The ground-state spin of spins 5/2 on a triangular prism with all its sides capped

All 9 sites have spin s = 5/2. H = Σ J Sᵢ·Sⱼ over 21 bonds:
J = 3 on 1–7, 1–9, 2–7, 2–8, 3–8, 3–9, 4–7, 4–9, 5–7, 5–8, 6–8, 6–9
J = 2 on 1–2, 1–3, 2–3, 4–5, 4–6, 5–6
J = 1 on 1–4, 2–5, 3–6
Without diagonalizing, which total spin from 1/2 to 45/2 has the least energy E(S)? M is the total Sᶻ.

Bounds are rounded outwards (lower ones down, upper ones up). Differences and the percentage come from the printed bounds.

Lieb–Mattis fails on the loop 1–2–3–1, with its 3 antiferromagnetic bonds. A best collinear state turns 7, 8, 9 down and frustrates 9 bonds, for an energy −318.75 + 2×93.75 = −131.25 and |M| = 15/2.

S(A) sums the spins on the sites A, and a ⊗ b → c gives the sizes of two spins and of their sum. In a coupled state Sᵢ acts as gᵢS(A) (projection theorem), with g = 1 at first. Joining A to B adds the energy K times the product S(A)·S(B), where K = Σ J gᵢgⱼ over the bonds between them:
  Align S(1,4) to 5: g = 1/2, inner bonds 1×6.25 = 6.25.
  Align S(2,6) to 5: g = 1/2.
  Align S(3,5) to 5: g = 1/2.
  Align S(7,9) to 5: g = 1/2.
  S(2,6) with S(3,5), 5 ⊗ 5 → 6: product (42 − 30 − 30)/2 = −9, K = 2×2×(1/2)×(1/2) + 2×1×(1/2)×(1/2) = 1.5, energy −13.5; g scales by 1/2 and 1/2.
  S(2,3,5,6) with S₈, 6 ⊗ 5/2 → 7/2: product (15.75 − 42 − 8.75)/2 = −17.5, K = 4×3×(1/4) = 3, energy −52.5; g scales by (42 − 17.5)/15.75 = 14/9 and −5/9.
  S(1,4) with S(2,3,5,6,8), 5 ⊗ 7/2 → 15/2: product (63.75 − 30 − 15.75)/2 = 9, K = 4×2×(7/18)×(1/2) = 14/9, energy 14; g scales by (30 + 9)/63.75 = 52/85 and 33/85.
  S(1…6,8) with S(7,9), 15/2 ⊗ 5 → 5/2: product (8.75 − 63.75 − 30)/2 = −42.5, K = 4×3×(26/85)×(1/2) + 4×3×(77/510)×(1/2) = 233/85, energy −116.5.
So min E ≤ 6.25 − 13.5 − 52.5 + 14 − 116.5 = −162.25, with S = 5/2. A matrix-product state certifies E(7/2) ≤ −167.64. Any sector with a lower bound above that is out.

Split H − 17.5M into solvable pieces, whose minima add up to a lower bound. M′ is a piece's own M:
  0.5 S₇·S(1,2,4,5) is least at 5/2 ⊗ 10 → 15/2: 0.5×(−27.5) = −13.75; likewise S₈·S(2,3,5,6) and S₉·S(1,3,4,6)
  S(1,2,7)² − 7M′ is least at spin 5/2: 8.75 − 7×(5/2) = −8.75; likewise S(1,3,9)², S(2,3,8)², S(4,5,7)², S(4,6,9)² and S(5,6,8)²
  0.25 S(1,4,7)² − 1.75M′ is least at spin 5/2: 0.25×8.75 − 1.75×(5/2) = −2.1875; likewise S(1,4,9)², S(2,5,7)², S(2,5,8)², S(3,6,8)² and S(3,6,9)²
Bonds in several pieces get their full J: 2×0.5 = 1 on 1–4; 2 + 2×0.5 = 3 on 1–7 (and bonds equivalent by symmetry). The pieces' fields total 2×7 + 2×1.75 = 17.5 on every site. Subtract the squares' s(s+1) terms, 196.875. The sum is −3×13.75 − 6×8.75 − 6×2.1875 − 196.875 = −303.75, so at M = S, E(S) ≥ −303.75 + 17.5S. That reaches −167.64 at S ≈ 7.78, and excludes S ≥ 17/2.

A moment bound minimizes ⟨H⟩ requiring only ⟨O†O⟩ ≥ 0 for spin polynomials O of a given degree (at degree 3, scalars and vectors on connected sites), and that S² acts as S(S+1) in the moments used. Optimality adds two facts about a sector's lowest state: ⟨[H, Sᵢ·Sⱼ×Sₖ]⟩ = 0, and ⟨[O, [H, O]]⟩ ≥ 0 for O = Σ c Sᵢ·Sⱼ. Certified bounds on E(S) (costs are for S = 7/2), with a dash where one wasn't run:
S | multiplets | degree 1 (6 moments, <0.1 s) ≥ | degree 2 (80, <0.1 s) ≥ | + optimality (80, 0.1 s) ≥ | + degree 3 (670, 2 s) ≥ | trial ≤
1/2 | 26,775 | −192.45 | −170.14 | −169.72 | −166.60 | –
3/2 | 50,904 | −195.07 | −170.94 | −170.68 | −168.12 | −166.72
5/2 | 70,146 | −196.50 | −170.85 | −170.68 | −168.68 | −167.39
7/2 | 83,000 | −196.88 | −169.84 | −169.76 | −168.21 | −167.64
9/2 | 88,900 | −196.69 | −167.95 | −167.91 | −166.63 | −165.83
11/2 | 88,200 | −195.29 | −165.00 | – | – | –
13/2 | 82,005 | −192.56 | −160.82 | – | – | –
15/2 | 71,904 | −188.49 | −155.12 | – | – | –
The spins not listed are already excluded.

Degree 1 removes none; degree 2 removes S = 11/2, 13/2 and 15/2; optimality removes none; degree 3 removes S = 1/2 and 9/2. E(7/2) is enclosed to 0.57 (0.34% of 167.64). The bounds don't decide among S = 3/2, 5/2 and 7/2. The trial energy for S = 5/2 is 0.25 above that for 7/2, and E(5/2) is enclosed to 1.29. The collinear 15/2 is ruled out.

Uncertified mean ⟨Sᶻᵢ⟩ at M = S = 7/2 in the last relaxation (trial state in brackets): 1.45 (1.46) on {1…6}, −1.74 (−1.76) on {7,8,9}. Over all sites they add up to M, apart from rounding.